Temple's bound with a proved gap for a nine-site piece of the triangular lattice in the Hubbard model

The sites, with one orbital each, lie on a triangular grid:

 1   2   3   4
   5       6   7
         8   9

The 13 nearest-neighbour bonds are 1–2–3–4, 6–7, 8–9, 1–5, 2–5, 3–6, 4–6, 4–7, 6–8, 6–9 and 7–9. The Hamiltonian is H = −t Σ hᵢⱼ + U Σ nᵢ↑nᵢ↓, where hᵢⱼ = Σσ (c†ᵢσ cⱼσ + h.c.) hops along a bond. Here t = −1 and U = 1, so energies are in units of |t|.

With six electrons and total spin 1, this finite lattice model has 3,402 multiplets, with energies E₀ ≤ E₁ ≤ …. We bound E₀ from both sides, using only products of the Hamiltonian with vectors.

Bounds are rounded outwards: lower ones (including Temple's ρ) down, and upper ones (the mean energies) up. Differences and percentages come from the printed numbers.

Temple's inequality says that a state with mean energy m and variance σ² gives E₀ ≥ m − σ²/(ρ − m), provided that m < ρ ≤ E₁. It follows from ⟨(H − E₀)(H − ρ)⟩ ≥ 0. A Ritz value for E₁ is an upper bound, so it can't serve as ρ. But the repulsion is positive, so no level Eⱼ falls as U grows, and at U = 0 all are known. The one-electron levels are −2, −1.5517, −1.3612, −1, −0.6868, 0.1976, 1, 2.1367 and 3.2654. Listing their occupations from the lowest up, the free triplets begin:

level | occupations | energy
E₀ | 2211 | −9.4646
E₁ | 2121 | −9.2741
E₂ | 22101 | −9.1514
E₃ | 21201 | −8.9609
E₄ | 2112 | −8.9129
E₅ | 1221 | −8.8258
E₆ | 22011 | −8.7902
E₇–E₉ | 21111 | −8.5997
E₁₀ | 12201 | −8.5126
E₁₁ | 1212 | −8.4646
E₁₂ | 20211 | −8.4092
E₁₃ | 21102 | −8.2865
E₁₄ | 1122 | −8.2741
E₁₅ | 221001 | −8.2670
E₁₆ | 21021 | −8.2385
E₁₇–E₁₉ | 12111 | −8.1514

The free E₁ gives ρ = −9.275, but at U = 1 the best trial state has m = −8.712325, which is above it. So start from E₁₇ ≥ −8.152 and raise U in steps, with the start and the steps planned from the numerical low spectrum up to the final U. Eⱼ ≥ x means that at most j levels lie below x, so finding i of them in a window under x leaves at most j − i below the window, there and at all larger U. Residuals verify each value to 10⁻⁴ (0.1 s in all, without the planning).

U | known | eigenvalues found below that | conclusion
0.05 | E₁₇ ≥ −8.152 | −8.1892, −8.2134, −8.2246, −8.2375 | E₁₃ ≥ −8.238
0.15 | E₁₃ ≥ −8.238 | −8.2808, −8.3146, −8.3523 | E₁₀ ≥ −8.353
0.25 | E₁₀ ≥ −8.353 | −8.3683, −8.3855, −8.4409 | E₇ ≥ −8.441
0.4 | E₇ ≥ −8.441 | −8.4644, −8.4943, −8.5290, −8.5786 | E₃ ≥ −8.579
0.55 | E₃ ≥ −8.579 | −8.5954 | E₂ ≥ −8.596
0.85 | E₂ ≥ −8.596 | −8.6193 | E₁ ≥ −8.620

So ρ = −8.620 is valid at U = 1, whereas such a chain from E₁₂ or E₁₃ is estimated to end near −8.76 or −8.65. The trial states are Lanczos vectors grown from the free ground triplet, which has Σ⟨nᵢ↑nᵢ↓⟩ = 2×0.013 + 0.080 + 0.116 + 0.114 + 0.259 + 0.106 + 0.025 + 0.149 = 0.875, and so m ≈ −9.4646 + 1×0.875. The tridiagonal matrix begins with −8.59, −3.14, −2.02, −1.79, 1.16 on its diagonal and 0.66, 2.76, 3.17, 4.09 beside it. Lehmann's bound is Temple's for the vector of the same Krylov space that makes it highest. Widths are shares of the 0.123 that m gains in all.

Lanczos steps | m ≥ E₀ | σ² | ρ − m | Temple | width | Lehmann | width
0 | −8.589 | 0.431 | −0.031 | no bound | – | no bound | –
1 | −8.6673 | 0.1054 | 0.0473 | −10.90 | 1815% | −10.56 | 1539%
2 | −8.68706 | 0.03706 | 0.06706 | −9.24 | 450% | −9.09 | 328%
3 | −8.694 | 0.0244 | 0.074 | −9.03 | 273% | −8.87 | 143%
4 | −8.698 | 0.0141 | 0.078 | −8.88 | 148% | −8.784 | 70%
6 | −8.702 | 0.00883 | 0.082 | −8.81 | 88% | −8.735 | 27%
8 | −8.7067 | 0.0109 | 0.0867 | −8.84 | 108% | −8.726 | 16%
10 | −8.7104 | 0.00509 | 0.0904 | −8.767 | 46% | −8.7205 | 8.2%
12 | −8.7116 | 0.00184 | 0.0916 | −8.732 | 17% | −8.7168 | 4.2%
15 | −8.71225 | 0.000292 | 0.09225 | −8.7155 | 2.6% | −8.7136 | 1.1%
20 | −8.712325 | 0.0000085 | 0.092325 | −8.712418 | 0.076% | −8.712370 | 0.037%

Taking E₀ ≈ −8.712325, after eight steps the upper bound is off by 0.0056 and Temple's by 0.13. The inequality allows the admixed states to sit at ρ, 0.0923 above E₀, while their typical excitation energy σ²/(m − E₀) is 0.0109/0.0056 ≈ 1.9. The numerical E₁ ≈ −8.518 in place of ρ would narrow Temple's last bracket by a factor of 2.10. Temple's last bound is −8.712418, and Lehmann's best gives −8.712370 ≤ E₀ ≤ −8.712325. This triplet is nondegenerate, with the next at least 0.092325 higher.